Boundary terms in a cluster bound for the t–J model on the tetragonal lattice at n = 1/2

Spin-½ electrons move on an infinite three-dimensional lattice, and the operators c are projected so that no site is doubly occupied. The bond vectors, in the lattice basis, are of two types:
  α (in the layers): (1,0,0), (0,1,0), with t = 1, J = 0.4
  β (between layers): (0,0,1), with t = 0.3, J = 0.04
Each site has six bonds.

  H = Σ_bonds [−t T_ij + J(S_i·S_j − (1/4) n_i n_j)],

with T_ij = Σ_σ (c†_iσ c_jσ + h.c.), n_i = n_i↑ + n_i↓ and S_i the spin at i. There are n = 1/2 electrons per site, and e is the ground-state energy per site.

Take the cluster 000 001 010 011 100 110, with sites numbered 1 to 6 in that order. Sites are named by position, so 100 is the site at (1,0,0). Which equalities between the means of equivalent operators raise its lower bound on e most, starting from equal weights?

Bounds are rounded outwards (lower ones down, upper ones up). Gaps and percentages come from the printed numbers.

Averaging a ground state over the lattice's symmetries keeps its energy and gives equivalent terms equal means. So if a cluster operator h has the same total coefficient, for each type of term, as one cell of H − μ Σ n_i, then e − 0.5μ = ⟨h⟩, which is at least the lowest level λ of h over all sectors of particle number and Sᶻ. Each bound has its own best μ, and a cluster's means refer to a mixture of the lowest states of h with the right density. The cluster has the bonds α 13 15 24 36 56, β 12 34. Equal weights give
  h = −0.4(T_13 + T_15 + T_24 + T_36 + T_56) − 0.15(T_12 + T_34) + 0.16(S_1·S_3 + S_1·S_5 + S_2·S_4 + S_3·S_6 + S_5·S_6) − 0.04(n_1 n_3 + n_1 n_5 + n_2 n_4 + n_3 n_6 + n_5 n_6) + 0.02(S_1·S_2 + S_3·S_4) − 0.005(n_1 n_2 + n_3 n_4) − μ[(1/6)(n_1 + n_2 + n_3 + n_4 + n_5 + n_6)],
and e ≥ −1.6357 at μ ≈ 0.00. The largest sector has 90 states. Some of the means that should agree are (uncertified)
  T_13 0.692, T_15 0.699, T_24 0.974, T_56 0.699;
  S_1·S_3 −0.104, S_1·S_5 −0.095, S_2·S_4 −0.008, S_5·S_6 −0.103;
  n_1 n_3 0.139, n_1 n_5 0.136, n_2 n_4 0.012, n_5 n_6 0.138.

Upper bounds come from trial states. Uncorrelated sites, filled at random, have energy −0.0525. A Fermi sea with one fixed spin direction on each site (a net spin of 0.25 per site) gives e ≤ −0.8323. Separate rods holding 5/9 of the bonds, in matrix-product states of bond dimension 120, give e ≤ −0.9034. A gap is the distance from a lower bound to −0.9034, relative to the energy −0.0525 + 0.9034 = 0.8509 gained over the uncorrelated sites.

If operators F and G are equivalent in the lattice, a multiple of F − G may be added to h, and the best one forces ⟨F⟩ = ⟨G⟩. Below, operators are averaged over the permutations generated by (1 3)(2 4)(5 6). We write S_ij = ½ c†_i σ c_j + h.c. (σ being the Pauli matrices). For the five types of operator whose means disagree most, among simple ones on up to three orbitals, imposing just the most violated relation gives
  T_24 − T_13, with mean 0.282: e ≥ −1.5676;
  n_1 T_24 − n_2 T_13, with mean 0.141: e ≥ −1.5873;
  n_5 T_24 − n_2 T_36, with mean 0.138: e ≥ −1.5981;
  n_1 n_3 − n_2 n_4, with mean 0.127: e ≥ −1.6066;
  T_14 − T_25, with mean 0.126: e ≥ −1.6279.
Each step below makes such trials and keeps the best, reoptimizing all coefficients. An arrow is a translation, and ~ another symmetry.
step | F | G | their sites | ⟨F⟩, ⟨G⟩ before | both after | lower bound | its rise as a share of the starting gap
1 | T_24 | T_13 | 001 011 → 000 010 | 0.974, 0.692 | 0.786 | −1.5676 | 9.3%
2 | T_56 | T_15 | 100 110 ~ 000 100 | 0.791, 0.579 | 0.686 | −1.5525 | 2.1%
3 | n_5 T_14 | n_5 T_46 | 100 000 011 ~ 100 011 110 | 0.101, −0.015 | 0.034 | −1.5444 | 1.1%
4 | S_5·S_12 | S_2·S_34 | 100 000 001 ~ 001 010 011 | −0.011, −0.057 | −0.023 | −1.5385 | 0.8%
5 | S_5·S_46 | S_2·S_46 | 100 011 110 ~ 001 011 110 | −0.004, −0.033 | −0.012 | −1.5368 | 0.2%
6 | n_2 n_4 | n_5 n_6 | 001 011 → 100 110 | 0.160, 0.130 | 0.145 | −1.5344 | 0.3%
7 | S_1·S_36 | S_5·S_36 | 000 010 110 ~ 100 010 110 | −0.247, −0.270 | −0.258 | −1.5338 | 0.1%
8 | S_2·S_14 | S_1·S_25 | 001 000 011 ~ 000 001 100 | −0.001, −0.015 | −0.010 | −1.5332 | 0.1%
9 | n_2 | n_1 | 001 → 000 | 0.506, 0.497 | 0.500 | −1.5319 | 0.2%
10 | S_5·S_23 | S_1·S_46 | 100 001 010 ~ 000 011 110 | −0.007, −0.016 | −0.011 | −1.5314 | 0.1%
11 | n_2 T_14 | n_1 T_25 | 001 000 011 ~ 000 001 100 | 0.004, −0.004 | 0.005 | −1.5310 | 0.1%
12 | S_2·S_45 | S_1·S_45 | 001 011 100 ~ 000 011 100 | 0.004, −0.012 | −0.011 | −1.5309 | 0.01%

Steps 3, 4, 5, 7, 8, 10, 11 and 12 bring in operators that h did not contain. Rounded to three decimals, the final certificate, at μ = 0.702, adds to h
  0.364(T_24 − T_13) + 0.159(T_56 − T_15) + 0.005(n_5 T_14 − n_5 T_46) + 0.174(S_5·S_12 − S_2·S_34) + 0.125(S_5·S_46 − S_2·S_46) + 0.114(n_2 n_4 − n_5 n_6) − 0.077(S_1·S_36 − S_5·S_36) + 0.199(S_2·S_14 − S_1·S_25) + 0.254(n_2 − n_1) + 0.139(S_5·S_23 − S_1·S_46) + 0.107(n_2 T_14 − n_1 T_25) + 0.024(S_2·S_45 − S_1·S_45).
With 0, 1, 2, … electrons the lowest levels are about 0.00, −1.28, −1.882, −1.883, −1.882, −1.81, −1.35. The proved minimum gives e ≥ −1.8826 + 0.702 × 0.5 = −1.5316. A separate certificate, not shown, has less rounded coefficients, and its own minimum over all particle numbers gives −1.5309.

Optimizing the weights of H's terms imposes 11 relations and gives −1.5460. Whole families add to that:
family | more relations | lower bound | share of that gap closed
+ S_k·S_ij | 17 | −1.5292 | 2.6%
+ n_k T_ij | 17 | −1.5320 | 2.2%
+ T_ij | 1 | −1.5393 | 1.0%
+ n_k S_i·S_j | 17 | −1.5432 | 0.4%
+ the families on up to two orbitals together | 3 | −1.5389 | 1.1%
+ the families on up to three orbitals together | 59 | −1.5276 | 2.9%
The single families' largest mismatches at the optimized weights are S_5·S_46 0.008 against S_2·S_46 −0.037; n_5 T_14 0.069 against n_5 T_46 0.018; T_14 0.105 against T_25 0.047; n_1 S_4·S_6 0.001 against n_5 S_2·S_3 −0.004.
The families n_k n_i n_j, S_i·S_j and n_i n_j, with seven relations in all, gain next to nothing alone and have no row. The last row took 3 s from a warm start, and the twelve chosen relations reach 97% of its gain over their starting point.

The gap 0.6242 of the best bound splits among the terms of H by the difference of their uncertified means:
term | coefficient per site | mean in the bound | in the best trial state | part of the gap
T_ij on α bonds | −2 | 0.7012 | 0.4112 | 0.5800
S_i·S_j on α bonds | 0.8 | −0.0999 | −0.0464 | 0.0428
n_i n_j on α bonds | −0.2 | 0.1356 | 0.2073 | −0.0143
T_ij on β bonds | −0.3 | 0.0517 | 0.0000 | 0.0155
S_i·S_j on β bonds | 0.04 | −0.0047 | 0.0000 | 0.0002
n_i n_j on β bonds | −0.01 | 0.2495 | 0.2501 | −0.000006

Result: −1.5276 ≤ e ≤ −0.9034, a gap of 73%. The lower bound comes from adding the families on up to three orbitals together, by a separate certificate that is not shown. The best mean-field energy found, −0.8323, is too high by 0.0711 to 0.6953.